Diffusion coefficient of a generalized exclusion process with up to 3 particles a site

Each site of an infinite chain holds 0 to 3 particles. Strings of adjacent sites change at these rates:
10 ⇌ 01: 3 both ways
11 ⇌ 02: 2 both ways
12 ⇌ 03: 4 both ways
20 ⇌ 11: 2 both ways
21 ⇌ 12: 2 both ways
22 ⇌ 13: 1 both ways
30 ⇌ 21: 4 both ways
31 ⇌ 22: 1 both ways
32 ⇌ 23: 1 both ways
In equilibrium the sites are independent, and 0, 1, 2, 3 have probabilities 8/15, 4/15, 2/15, 1/15. Particles are conserved, so there is no gap: if nothing else is conserved, hydrodynamics predicts that a wave of small wave number k relaxes at the rate Dk². Bound the Green–Kubo coefficient D.

Bounds are rounded outwards (lower ones down, upper ones up). Percentages come from the printed bounds, and the one after “at least” is rounded down.

The density is 11/15, and the particle number's variance per site is χ = 194/225. By the Varadhan–Spohn formula, Dχ is the infimum of ΣPc(d + δG)². The sum is over the forward moves, of probability P, rate c and particle displacement d, and δG is the change in any weighted count G of local patterns. G = 0 gives Dχ ≤ (32/225)(3) + (16/225)(2) + (8/225)(4) + (16/225)(2) + (8/225)(2) + (4/225) + (8/225)(4) + (4/225) + (2/225) = 10/9, so D ≤ 125/97.

Upper bounds. Let N count a pattern, with * for any site. Scaling one count optimally removes b²/A, where b = ΣPc·d·δG and A = ΣPc·δG². For G = N(12) − N(21), the flux Pc, in units of 1/50625, splits by (d, δG) as (1, −1): 14672, (1, 0): 31018, (1, 1): 8848, (1, 2): 1712. The distinct gains from a pattern of up to 2 sites that contains no 0, alone or less its mirror image:
G | b | A | D ≤
N(12) | −16/675 | 736/1875 | 1.287
N(13) | 16/3375 | 0.1212 | 1.289
N(23) | −32/3375 | 0.05436 | 1.287
N(12) − N(21) | −32/675 | 0.5999 | 1.285
N(13) − N(31) | 32/3375 | 416/1875 | 1.289
N(23) − N(32) | −64/3375 | 0.1201 | 1.286
Together, N(12) − N(21) and N(23) − N(32) have A = [[30368,4000], [4000,6080]]/50625 and b = (−32/675, −64/3375). The weights −A⁻¹b = (0.0638, 0.116) remove b·A⁻¹b, and give D ≤ 1.283.

Lower bounds. Take other reversible rates a, of either sign, on the same moves, such that forward minus backward rates in a window equal h(window less its last site) − h(window less its first). Then ΣPa·δG = 0 for every G, and Cauchy–Schwarz gives Dχ ≥ (ΣPad)²/Σ(Pa²/c).
With each rule padded to 2 sites, take a = 9 for 10→01, 6 for 11→02, 11 for 12→03, 6 for 20→11, 8 for 21→12, 2 for 22→13, 11 for 30→21, 2 for 31→22, 5 for 32→23. Then h = 9[1] + 6[2] + 11[3], where brackets test a pattern. So Dχ ≥ (746/225)²/(754/75), and D ≥ 1.268.

Optimizing over all patterns, or all such rates, within a window:
sites | independent choices of a | D ≥ | D ≤ | seconds
2 | 3 | 1.268 | 1.2827 | 0.01
3 | 3 | 1.268 | 1.28215 | 0.1
4 | 24 | 1.28126 | 1.28211 | 1
5 | 78 | 1.28157 | – | 1

So 1.28157 ≤ D ≤ 1.28211, a width of 0.042% of the upper bound. The uncorrelated estimate G = 0 is too high by at least 0.51%. With the same rates at other densities (a on 4 sites, G on 3):
density | bound from G = 0 | D ≥ | D ≤
363/6175 | 2.595 | 2.594 | 2.595
51/259 | 2.014 | 2.011 | 2.012
129/65 | 0.9012 | 0.8793 | 0.8811
2547/935 | 0.8191 | 0.8045 | 0.8051